A wire network of eight cells at flux 1/4 per square

1 2 2 3
4 5 3 3
6 6 7 8

Equal digits mark the unit squares of one cell, and thin wires follow the cells' outlines. With f = 1/4 flux quanta per square, bound the lowest eigenvalue λ of (−i d/ds − a)², where a is the vector potential along a wire and junctions are Kirchhoff. In a superconductor, λ sets the Little–Parks shift of Tc.

Bounds are rounded outwards (lower ones down, upper ones up). Percentages come from the printed bounds.

From the picture's lower left corner, the junctions are at A(1, 3), B(3, 3), C(0, 2), D(1, 2), E(2, 2), F(0, 1), G(1, 1), H(2, 1), I(3, 1), J(4, 1), K(2, 0), L(3, 0). A ring of length P whose flux is δ from an integer costs at least (2πδ/P)². Share out each wire's kinetic energy among rings:

cells enclosed | wires | P | flux | level | share | share×level ≥
2 | AB AD BE DE | 6 | 1/2 | π²/36 | 1/6 | 0.0456
6 | FG FK GH HK | 6 | 1/2 | π²/36 | 1/6 | 0.0456
7 | HI HK IL KL | 4 | 1/4 | π²/64 | 1/3 | 0.0514
8 | IJ IL JL | 4 | 1/4 | π²/64 | 1/3 | 0.0514
1, 4 | AC AD CF DG FG | 6 | 1/2 | π²/36 | 1/6 | 0.0456
4, 5 | CD CF DE EH FG GH | 6 | 1/2 | π²/36 | 1/6 | 0.0456
1, 2, 3 | AB AC BJ CD DE EH HI IJ | 12 | 3/2 | π²/144 | 1/6 | 0.0114
2, 3, 5 | AB AD BJ DG GH HI IJ | 10 | 3/2 | π²/100 | 1/3 | 0.0328
1, 2, 5, 6 | AB AC BE CD DG EH FG FK HK | 14 | 3/2 | π²/196 | 1/6 | 0.0083
3, 5, 7, 8 | BE BJ DE DG GH HK JL KL | 12 | 3/2 | π²/144 | 1/3 | 0.0228
1, 4, 5, 6, 7 | AC AD CF DE EH FK HI IL KL | 12 | 3/2 | π²/144 | 1/6 | 0.0114
2, 3, 4, 5, 6, 7 | AB AD BJ CD CF FK IJ IL KL | 14 | 5/2 | π²/196 | 1/6 | 0.0083

No wire's shares may exceed 1 in all, and each wire collects share×level from every ring through it. The phase θ is for later.

wire | cells beside it | ℓ | θ = 2πf∫x dy | share used | cost per probability
AB | 2 | 2 | 0 | 1 | 0.0456 + 0.0114 + 0.0328 + 0.0083 + 0.0083 = 0.1064
AC | 1 | 2 | 0 | 2/3 | 0.0456 + 0.0114 + 0.0083 + 0.0114 = 0.0767
AD | 1, 2 | 1 | −π/2 | 1 | 0.0456 + 0.0456 + 0.0328 + 0.0114 + 0.0083 = 0.1437
BE | 2, 3 | 2 | −3π/2 | 2/3 | 0.0456 + 0.0083 + 0.0228 = 0.0767
BJ | 3 | 3 | −4π | 1 | 0.0114 + 0.0328 + 0.0228 + 0.0083 = 0.0753
CD | 1, 4 | 1 | 0 | 2/3 | 0.0456 + 0.0114 + 0.0083 + 0.0083 = 0.0736
CF | 4 | 1 | 0 | 2/3 | 0.0456 + 0.0456 + 0.0114 + 0.0083 = 0.1109
DE | 2, 5 | 1 | 0 | 1 | 0.0456 + 0.0456 + 0.0114 + 0.0228 + 0.0114 = 0.1368
DG | 4, 5 | 1 | −π/2 | 1 | 0.0456 + 0.0328 + 0.0083 + 0.0228 = 0.1095
EH | 3, 5 | 1 | −π | 2/3 | 0.0456 + 0.0114 + 0.0083 + 0.0114 = 0.0767
FG | 4, 6 | 1 | 0 | 2/3 | 0.0456 + 0.0456 + 0.0456 + 0.0083 = 0.1451
FK | 6 | 3 | 0 | 2/3 | 0.0456 + 0.0083 + 0.0114 + 0.0083 = 0.0736
GH | 5, 6 | 1 | 0 | 1 | 0.0456 + 0.0456 + 0.0328 + 0.0228 = 0.1468
HI | 3, 7 | 1 | 0 | 1 | 0.0514 + 0.0114 + 0.0328 + 0.0114 = 0.1070
HK | 6, 7 | 1 | −π | 1 | 0.0456 + 0.0514 + 0.0083 + 0.0228 = 0.1281
IJ | 3, 8 | 1 | 0 | 1 | 0.0514 + 0.0114 + 0.0328 + 0.0083 = 0.1039
IL | 7, 8 | 1 | −3π/2 | 1 | 0.0514 + 0.0514 + 0.0114 + 0.0083 = 0.1225
JL | 8 | 2 | −2π | 2/3 | 0.0514 + 0.0228 = 0.0742
KL | 7 | 1 | 0 | 1 | 0.0514 + 0.0228 + 0.0114 + 0.0083 = 0.0939

The cheapest wire bounds the whole, so λ ≥ 0.0736, set by CD and FK. From above, London's trial state has constant modulus. If its phase winds (0, 1, 1, 0, 0, 1, 0, 0) times around the cells, its loop currents 2πj obey Kirchhoff's equations, with lengths as resistances and winding − flux as the source:

4j₁ − j₂ − j₄ = −1/4
−j₁ + 6j₂ − 2j₃ − j₅ = 1 − 1/2
−2j₂ + 8j₃ − j₅ − j₇ − j₈ = 1 − 3/4
−j₁ + 4j₄ − j₅ − j₆ = −1/4
−j₂ − j₃ − j₄ + 4j₅ − j₆ = −1/4
−j₄ − j₅ + 6j₆ − j₇ = 1 − 1/2
−j₃ − j₆ + 4j₇ − j₈ = −1/4
−j₃ − j₇ + 4j₈ = −1/4

Thus j ≈ (−0.06236, 0.07558, 0.02875, −0.07501, −0.04167, 0.05399, −0.05935, −0.07015), and Σj×(right side) ≈ 0.1491. Times 4π², over the total length 27, this gives λ ≤ 0.2181. The windings (0, 0, 1, 0, 0, 1, 0, 0) give the next-lowest value, 0.3146.

Solving on each wire gives an exact count. The levels below k² number Σ⌊kℓ/π⌋ plus the negative pivots of the Hermitian matrix with diagonal Σ cot kℓ and off-diagonals −Σexp(iθ)/sin kℓ.

Here every kℓ is below π, so only the pivots count.

k | pivots, A to L | count
0.4222 | 4.00, 1.64, 4.77, 5.54, 3.70, 3.14, 3.77, 5.76, 5.64, 1.41, 3.25, 0.0030 | 0
0.4223 | 4.00, 1.64, 4.77, 5.54, 3.70, 3.14, 3.76, 5.75, 5.64, 1.41, 3.25, −0.0021 | 1

The count gives 0.178252 ≤ λ ≤ 0.178338. The rings reach 41% of that upper bound, and London's exceeds it by 22%.

The three methods at this and other fields:

flux f | rings' bound, best shares | λ | London's bound | windings
1/12 | 0.0515 | 0.0925 to 0.0926 | 0.111 | (0, 0, 0, 0, 0, 0, 0, 0)
1/6 | 0.0766 | 0.155 to 0.156 | 0.198 | (0, 0, 1, 0, 0, 1, 0, 0)
1/4 | 0.0778 | 0.178252 to 0.178338 | 0.219 | (0, 1, 1, 0, 0, 1, 0, 0)
1/3 | 0.0438 | 0.196 to 0.197 | 0.320 | (0, 1, 1, 0, 0, 1, 0, 0)
5/12 | 0.0656 | 0.193 to 0.194 | 0.359 | (0, 1, 1, 1, 0, 1, 0, 1)
1/2 | 0.115 | 0.210 to 0.211 | 0.392 | (0, 1, 2, 1, 0, 1, 1, 0)